He₂³⁺ along a magnetic field of 2.4e8 T

Nuclei of charges 2 and 2 are fixed on the z axis at −0.05 and 0.05, at distances r₁ and r₂ from the electron. In atomic units the nonrelativistic electron has H = ½(p + A)² − 500 − 2/r₁ − 2/r₂, with A = 500(−y, x, 0), so B = 1000, and the lowest Landau level is at 0. In the 3D continuum, enclose E, the lowest level with L_z = 0.

Bounds, including those on constants and percentages, are rounded outwards (lower ones down, upper ones up), as are the least and greatest depths. Gaps and percentages come from the printed numbers.

A share 0.17 of p²/2 holds the united charge's level n = 1 at −8/0.17, and lowers the Landau level by 500(1 − √0.83) ≈ 44.5, so E ≥ −91.6.

The Landau level n costs 1000n. Let Vₙ(z) be the attraction's element between levels 0 and n. A unit charge at the origin has V₀ = √500·g, with ζ = √500·|z| and g = √π exp(ζ²) erfc ζ. That peaks at √(500π) ≤ 39.7, where (Vₙ/V₀)² = 1/4, 9/64 and 25/256 for n = 1, 2, 3, and falls as 1/|z| − 0.001/|z|³. On n ≥ 1, a computed matrix norm gives 1/r ≤ 1.61n√B, so the attraction uses at most 4·1.61/√1000 ≤ 0.21 of those levels' cost. Completing the square on them puts E between the lowest levels of the 1D wells V₀ (of all the nuclei) and
  W = V₀ + Y/0.79,  Y = Σ Vₙχₙ over all n ≥ 1.
Freezing z gives χₙ = Vₙ/(1000n), and Schur's test allows the smoothed χₙ = (1000n + ½p_z²)⁻¹Vₙ. The table's Y is summed from unrounded Vₙ.
z | axial attraction | V₀ | V₁ | V₂ | frozen Y | smoothed Y
0 | 80.0 | 63.0 | 10.2 | 3.5 | 0.11 | 0.16
0.05 | ∞ | 97.7 | 40.9 | 30 | 2.9 | 1.5
0.06 | 218 | 79.6 | 25.5 | 16 | 0.86 | 0.69
0.07 | 117 | 66.7 | 16.6 | 8.6 | 0.33 | 0.34
0.09 | 64.3 | 50.0 | 7.79 | 2.9 | 0.066 | 0.089
0.13 | 36.1 | 33.0 | 2.40 | 0.49 | 0.0059 | 0.0091
0.25 | 16.7 | 16.4 | 0.288 | 0.016 | 8.3e-5 | 9.7e-5
0.85 | 4.72 | 4.72 | 0.00659 | 2.8e-5 | 4.3e-8 | 4.4e-8

A well of given area binds most as a delta function. With V₀ ≤ min(39.7, 1/distance) per unit charge, V₀'s part above 62 has area at most 8 ln(158.8/62), and the frozen term adds 0.25, making 7.78 at most. So E ≥ −62 − 7.78²/2 ≥ −92.3.

The nodes of u″ = −q²u, q² = 2(depth + ε), count the levels below ε. Take ε = −51.7 with the frozen W's greatest depth in each step, and ε = −40 with V₀'s least. Start from u′(0) = 0, by symmetry, and carry q and u′/u unrounded.
z | greatest | q | final u′/u | least | q | final u′/u
0 to 0.023 | 69.1 | 5.90 | −0.805 | 62.9 | 6.77 | −1.06
0.023 to 0.036 | 79.3 | 7.43 | −1.54 | 68.7 | 7.58 | −1.84
0.036 to 0.046 | 93.2 | 9.11 | −2.41 | 78.4 | 8.76 | −2.65
0.046 to 0.054 | 102 | 10.0 | −3.28 | 89.6 | 9.96 | −3.53
0.054 to 0.064 | 92 | 8.98 | −4.23 | 73.9 | 8.23 | −4.36
0.064 to 0.075 | 74.8 | 6.80 | −4.97 | 61.5 | 6.56 | −5.08
0.075 to 0.09 | 62 | 4.54 | −5.70 | 49.9 | 4.45 | −5.82
0.09 to 0.11 | 50.1 | 1.79i | −6.37 | 39.7 | 0.775i | −6.57
0.11 to 0.14 | 39.9 | 4.86i | −6.99 | 30.3 | 4.40i | −7.45
0.14 to 0.2 | 30.5 | 6.51i | −7.60 | 20.6 | 6.23i | −9.13
Beyond 0.2 the depths 20.8 and 0 add a node if u′/u < −7.86 and −8.94. With 0 and 1 nodes in z > 0, −51.7 ≤ E ≤ −40.

With fine steps, and χ₁ to χ_N smoothed and used in the trial f(z)(|0⟩ + Σχₙ|n⟩):
N | lower | upper | gap/binding | seconds
0 | −45.95 | −45.46 | 1.1% | 0.4
1 | −45.89 | −45.67 | 0.48% | 0.4
3 | −45.87 | −45.73 | 0.31% | 0.4
10 | −45.86 | −45.74 | 0.26% | 0.4
40 | −45.86 | −45.75 | 0.24% | 0.4
Relative gaps use the electron's binding energy at the best upper bound, 45.75, or about 1240 eV. The adiabatic approximation, which keeps V₀ alone, has its level between −45.47 and −45.46. So the fine steps account for a gap of at most 0.022%, and that approximation misses between 0.61% and 0.88% of the binding. The binding energy is overstated 2.0 times by the shared kinetic energy and 2.0 times by the delta-well inequality.

The adiabatic state has ⟨V₀⟩ ≈ 57.0 and √⟨z²⟩ ≈ 0.109 (uncertified), and rms distance from the axis √(2/1000) ≈ 0.0447.

At spacing R the nuclei repel with 4/R:
R | E from | to | total from | to
0.025 | −51.5 | −51.2 | 108.5 | 108.8
0.05 | −50.0 | −49.7 | 30.0 | 30.3
0.075 | −48.0 | −47.8 | 5.3 | 5.6
0.1 | −45.9 | −45.7 | −5.9 | −5.7
0.15 | −41.9 | −41.7 | −15.3 | −15.0
0.2 | −38.4 | −38.2 | −18.4 | −18.2
0.4 | −29.5 | −29.3 | −19.5 | −19.3
These points don't bracket a minimum. A lone He⁺ with L_z = 0 has its lowest level between −20.3 and −20.2, below every total here.